Band bottom of a hexagonal array of dots and antidots with space group P3₂

A particle in the infinite continuum has H = −∇²/(4π²) + V. The cell is spanned by two unit vectors 120° apart and a perpendicular one of length 1.6. With centres in fractional coordinates, V = −2 in balls of radius 0.24 centred at (0.1, 0.05, 1/3), (0.95, 0.05, 0) and (0.95, 0.9, 2/3); V = 2 in balls of radius 0.18 centred at (1/3, 2/3, 2/15), (1/3, 2/3, 7/15) and (1/3, 2/3, 0.8); and V = 0 elsewhere. Bound its least energy E₀.

Bounds are rounded outwards (lower ones down, upper ones up), and each term in a sum's upper bound is rounded up. Percentage widths come from the printed numbers.

The balls fill f = 3×(4π/3)×0.24³/(1.6×√3/2) ≈ 0.12537 and 3×(4π/3)×0.18³/(1.6×√3/2) ≈ 0.05289 of the cell. So ⟨V⟩ ≈ −0.14496, its variance is σ² ≈ 0.6920, and −2 ≤ E₀ ≤ −0.144. Wave vectors are listed in the reciprocal basis, so exp(2πi G·r) is periodic for integers G = (h, j, l), and |G|² = (4/3)[h² + hj + j² + (75/256)l²]. The ground state is periodic, and every wave but the constant has kinetic energy t = |G|² ≥ 0.390625. Temple's bound fails, since 0.390625 − 2 doesn't exceed ⟨V⟩. Capping all those t at 0.390625 lowers H to 0.390625 + V minus 0.390625 times the projector on the constant. So E is a lower bound if 0.390625 + V − E is positive, with harmonic mean at least 0.390625. At E = −1.668 that mean is 1/(0.12537/0.058625 + 0.05289/4.058625 + 0.82174/2.058625) ≈ 0.3920.

The Fourier coefficients are V(G) = Σ V f F S, where F = 3(sin x − x cos x)/x³ at x = 2π|G| × radius, and S is the mean of exp(−2πi G·r) over the centres. Let w sum |V(G)|² over a set of equivalent G, so that by Parseval the w total σ². Among the first shells, it vanishes for (0, 0, 1) and (0, 0, 2). Off the constant, H ≥ t − 2, so by the Schur complement any E below −1.609375 with Σ w/(t − 2 − E) ≤ ⟨V⟩ − E is a lower bound. Try E = −1.61, with F and w calculated from unrounded values:

G | count | t | x | F | S | w | w/(t − 0.39) ≤
(1, 0, 0) | 6 | 4/3 | 1.74, 1.31 | 0.728, 0.840 | 0.904 + 0.010i, −0.5 − 0.866i | 0.3001 | 0.3182
(1, 0, 1) | 6 | 331/192 | 1.98, 1.48 | 0.659, 0.796 | −0.235 + 0.190i, 0 | 0.0150 | 0.0113
(0, 1, 1) | 6 | 331/192 | 1.98, 1.48 | 0.659, 0.796 | −0.235 − 0.190i, 0 | 0.0150 | 0.0113
(1, 0, 2) | 6 | 139/48 | 2.57, 1.92 | 0.479, 0.675 | 0.283 + 0.108i, 0 | 0.00792 | 0.0032
(0, 1, 2) | 6 | 139/48 | 2.57, 1.92 | 0.479, 0.675 | 0.283 − 0.108i, 0 | 0.00792 | 0.0032
(0, 0, 3) | 2 | 225/64 | 2.83, 2.12 | 0.398, 0.617 | 1, −0.809 − 0.588i | 0.04949 | 0.0159

The remaining 0.2966, or 43% of σ², has t ≥ 4 and adds at most 0.0822. The total, 0.4453, is under ⟨V⟩ − E ≥ 1.4650, so E₀ ≥ −1.61, which beats −1.668.

Now keep all waves below t = Λ, and write [g] for a function's matrix in them. Schur's bound subtracts ([V²] − [V]²)/(Λ − 2 − E) from [V]. Capping the kinetic energy at Λ replaces [V] by [1/(Λ + V − E)]⁻¹ − Λ + E, since a positive g is at least [1/g]⁻¹. Either way, E is a lower bound if t plus that matrix has no eigenvalue below E.

waves | Λ | Ritz (upper) | Schur | capped | width/(⟨V⟩ − E₀) | time
1 | 0.391 | −0.14 | −1.99 | −1.67 | 389% | 6 ms
23 | 2.90 | −0.42 | −0.85 | −0.70 | 71% | 10 ms
43 | 4.39 | −0.46 | −0.67 | −0.61 | 38% | 12 ms
135 | 8.85 | −0.531 | −0.566 | −0.562 | 7.9% | 61 ms
391 | 52/3 | −0.535 | −0.549 | −0.548 | 3.3% | 0.7 s
989 | 31.1 | −0.5384 | −0.5432 | −0.5431 | 1.2% | 11 s

So −0.5431 ≤ E₀ ≤ −0.5384. The table's percentages take ⟨V⟩ − E₀ as 0.39344. From 135 waves on, the width falls about as Λ^−1.5. The Ritz state has kinetic energy 0.46, and 51% and 0.61% of its weight in the two sets of balls, which fill 13% and 5.3%.

Second-order perturbation theory has Σw/t ≈ 0.2251 + 0.0087 + 0.0087 + 0.0027 + 0.0027 + 0.0141, plus at most 0.0742. Its energy, in [−0.482, −0.406], is provably too high.

At other strengths:

V scaled by | ⟨V⟩ | capped, one wave | E₀ from 391 waves
−1 | 0.145 | −1.635 | [−0.1351, −0.1256]
0.25 | −0.036 | −0.218 | [−0.0563, −0.0557]
1 | −0.145 | −1.668 | [−0.548, −0.535]
4 | −0.580 | −7.661 | [−5.37, −5.24]